Consistent marginals for the spin-(1, ½) XX bond-alternating chain with single-ion anisotropy and a field along z

Each cell n ∈ ℤ has spins aₙ and bₙ of lengths 1 and ½ (ħ = 1), and

H = Σₙ [aˣₙbˣₙ + aʸₙbʸₙ + 2 (bˣₙaˣₙ₊₁ + bʸₙaʸₙ₊₁) + 0.5 (aᶻₙ)² − 0.25 (aᶻₙ + bᶻₙ)].

Bound the ground-state energy per cell, e, by requiring a cluster's density matrix to look translation invariant.

Gaps and percentages come from the printed, rounded numbers, unless stated otherwise.

On the consecutive sites a₁, b₁, a₂, b₂, a₃ (written a₁…a₃), sharing each term equally among its copies gives

K = (1/2) (aˣ₁bˣ₁ + aʸ₁bʸ₁ + aˣ₂bˣ₂ + aʸ₂bʸ₂) + bˣ₁aˣ₂ + bʸ₁aʸ₂ + bˣ₂aˣ₃ + bʸ₂aʸ₃ + (1/6) [(aᶻ₁)² + (aᶻ₂)² + (aᶻ₃)²] − (1/12) (aᶻ₁ + aᶻ₂ + aᶻ₃) − (1/8) (bᶻ₁ + bᶻ₂),

whose translates add up to H. The lowest sectors of K begin at −1.474 for total Sᶻ = −1 (22 states), −1.6538 for 0 (26) and −1.647 for 1 (22). So e ≥ −1.6538 (bounds are verified and rounded outwards). Averaged over translations, the true state has the same reduced density matrix (marginal) on a₁b₁a₂ and a₂b₂a₃, and minimizing ⟨K⟩ under that condition raises the bound to −1.6307. To see what matters, each row below requires one more operator to have the same mean on all its copies in the cluster. Each was picked for its gain and simplicity, from up to 13 tried at that step. Any last rows that gained almost nothing are left out.

operator | copies' means in the previous optimal density matrix | e ≥ | part of the full gain so far | lost if only this row is dropped (from unrounded values)
(aᶻₙ)² | 0.22, 0.42, 0.36 | −1.6474 | 28% | 88%
aᶻₙ | 0.32, 0.14, 0.26 | −1.6410 | 55% | 42%
aˣₙbˣₙ + aʸₙbʸₙ | −0.55, −0.46 | −1.6329 | 90% | 13%
bˣₙaˣₙ₊₁ + bʸₙaʸₙ₊₁ | −0.640, −0.651 | −1.6320 | 94% | 4%

The multipliers of these conditions add terms that cancel between translates. Rounded, they give the certificate

K′ = 0.37 (aˣ₁bˣ₁ + aʸ₁bʸ₁) + 0.63 (aˣ₂bˣ₂ + aʸ₂bʸ₂) + 1.16 (bˣ₁aˣ₂ + bʸ₁aʸ₂) + 0.84 (bˣ₂aˣ₃ + bʸ₂aʸ₃) + 0.02 (aᶻ₁)² + 0.39 (aᶻ₂)² + 0.09 (aᶻ₃)² − 0.03 aᶻ₁ − 0.16 aᶻ₂ − 0.06 aᶻ₃ − 0.125 bᶻ₁ − 0.125 bᶻ₂.

The lowest sectors of K′ begin at −1.531 for total Sᶻ = −1, −1.6320 for 0 and −1.6318 for 1. So e ≥ −1.6320. The full −1.6307 uses all the conditions, in a separate certificate.

Matrix-product states of bond dimension χ give e ≤ −1.565 (χ = 2), −1.583 (χ = 4) and −1.586 (χ = 8 to 32). The best product state found has −1.291, so the correlation energy is about 0.295. The table's three lower bounds impose no condition, equal means for the terms of H, and equal marginals. The gap from the third to −1.586 is given relative to the correlation energy.

best cluster tried of each length | states | no condition | terms of H | marginals | gap | time
a₁b₁a₂ | 18 | −1.742 | −1.720 | −1.720 | 45% | 0.04 s
b₁…a₃ | 36 | −1.703 | −1.672 | −1.672 | 29% | 0.07 s
a₁…a₃ | 108 | −1.6538 | −1.632 | −1.6307 | 15% | 0.1 s
a₁…b₃ | 216 | −1.704 | −1.632 | −1.6306 | 15% | 0.2 s
a₁…a₄ | 648 | −1.646 | −1.614 | −1.610 | 8.1% | 2 s

Hence −1.610 ≤ e ≤ −1.586. The lower bound comes from the marginals on a₁…a₄, by a separate certificate that is not printed. On a₁…a₄, operators outside H close 14% of the gap left at −1.614.

uncertified mean | optimum on 5 spins | on 7 | trial state
aˣₙbˣₙ + aʸₙbʸₙ | −0.499 | −0.492 | −0.466
bˣₙaˣₙ₊₁ + bʸₙaʸₙ₊₁ | −0.644 | −0.640 | −0.641
(aᶻₙ)² | 0.391 | 0.393 | 0.401
aᶻₙ | 0.127 | 0.114 | 0.127
bᶻₙ | 0.028 | 0.026 | 0.028

The optimum has entropy 1.00 bits on a₁…a₃ but 1.57 on a₁b₁a₂, a drop that no translation-invariant state can have. On a₁…a₄ the drop is 0.70 bits.

With coefficient g on O = aᶻₙ + bᶻₙ, equal marginals within a₁…b₃ and freshly optimized trial states with χ ≤ 16 give:

g | e ≥ | e ≤ | product state | gap | ⟨O⟩ at the optimum | in the trial state
−0.125 | −1.612 | −1.571 | −1.276 | 14% | 0.115 | 0.078
−0.25 | −1.6306 | −1.586 | −1.291 | 15% | 0.167 | 0.155
−0.375 | −1.652 | −1.610 | −1.316 | 14% | 0.167 | 0.233
−0.5 | −1.678 | −1.644 | −1.351 | 12% | 0.259 | 0.312
−0.75 | −1.779 | −1.745 | −1.451 | 12% | 0.500 | 0.500